A renormalized lower bound for the spin-1 Ising chain with rhombic anisotropy and a field along z

Each site n ∈ ℤ has a spin Sₙ of length 1 (ħ = 1), and

H = Σₙ [−SˣₙSˣₙ₊₁ − 0.1 [(Sˣₙ)² − (Sʸₙ)²] − 1.5 Sᶻₙ].

Bound the ground-state energy per site, e, by consistent marginals that a matrix-product tensor compresses.

Bounds are rounded outwards (lower ones down, upper ones up). Gaps come from the printed numbers.

Take the matrix-product state with A(+) = [[25, 0], [0, 11]], A(0) = [[0, 12], [12, 0]] and A(−) = [[3, 0], [0, 5]]. On the entries 11, 12, 22 of a symmetric M, its transfer map M → ΣAMAᵀ is [[634, 0, 144], [0, 434, 0], [144, 0, 146]], with leading eigenvalue 390 + 4√5017 ≈ 673.32. Contracting with the fixed point [[0.785, 0], [0, 0.215]] (shown rounded) on both sides gives ⟨SˣₙSˣₙ₊₁⟩ = 0.30970, ⟨(Sˣₙ)² − (Sʸₙ)²⟩ = 0.21865 and ⟨Sᶻₙ⟩ = 0.86127, so e ≤ −1.6234. Bond dimension χ = 32 gives e ≤ −1.62608. The best product state found has −1.58711, which puts the correlation energy at about 0.03897. Gaps to −1.62608, in brackets below, are fractions of that.

Minimizing the energy over density matrices of a window whose left and right marginals agree gives e ≥ −1.714 on 2 sites (226%), −1.661 on 3 (90%), −1.644 on 4 (46%) and −1.637 on 5 (28%), the last in 2 s.

Beyond four sites, keep only ω = (1⊗W⊗1)ρ(1⊗W⊗1)ᵀ, of side 9χ², where W sends the inner spins to the product of their matrices: ++ → [[625, 0], [0, 121]], +0 → [[0, 300], [132, 0]], +− → [[75, 0], [0, 55]], 0+ → [[0, 132], [300, 0]], 00 → [[144, 0], [0, 144]], 0− → [[0, 60], [36, 0]], −+ → [[75, 0], [0, 55]], −0 → [[0, 36], [60, 0]], −− → [[9, 0], [0, 25]], and so on. If R and L multiply in one more spin's matrix on the right and on the left, the next length's ω′ ⪰ 0 has tr_right ω′ = (1⊗R)ω(1⊗R)ᵀ and tr_left ω′ = (L⊗1)ω(L⊗1)ᵀ. The state is also averaged over the rotation by π about z, which the four-site ρ must respect. The true state meets all these conditions whatever the tensor, so each entry below is a lower bound on e. A column ends when it stalls, closes the gap or reaches a preset length.

sites | side of ρ | the tensor above | a χ = 3 tensor with energy −1.62545
6 | 729 | −1.6329 (18%), 0.2 s | −1.6329 (18%), 2 s
8 | 6561 | −1.6294 (8.5%), 0.4 s | −1.6293 (8.3%), 5 s
12 | 3¹² | −1.6273 (3.1%), 0.7 s | −1.6272 (2.9%), 12 s
16 | 3¹⁶ | −1.62670 (1.6%), 1 s | −1.62658 (1.3%), 20 s
24 | 3²⁴ | −1.62652 (1.1%), 2 s | −1.62638 (0.77%), 28 s
32 | 3³² | −1.62651 (1.1%), 2 s | not run

Compression leaves a gap of 0.00030 at best in this table, 36 times smaller than the 0.01092 of five full sites. A random χ = 2 tensor gives −1.6335 (19%) on 12 sites. Altogether −1.62638 ≤ e ≤ −1.62608. The lower bound comes from the table's entry for 24 sites and χ = 3, and the upper from the state with χ = 32, by separate certificates that are not printed.

uncertified mean | optimum on 24 sites, χ = 3 | a trial state of large χ
SˣₙSˣₙ₊₁ | 0.3333 | 0.3300
(Sˣₙ)² − (Sʸₙ)² | 0.2139 | 0.2127
Sᶻₙ | 0.8478 | 0.8499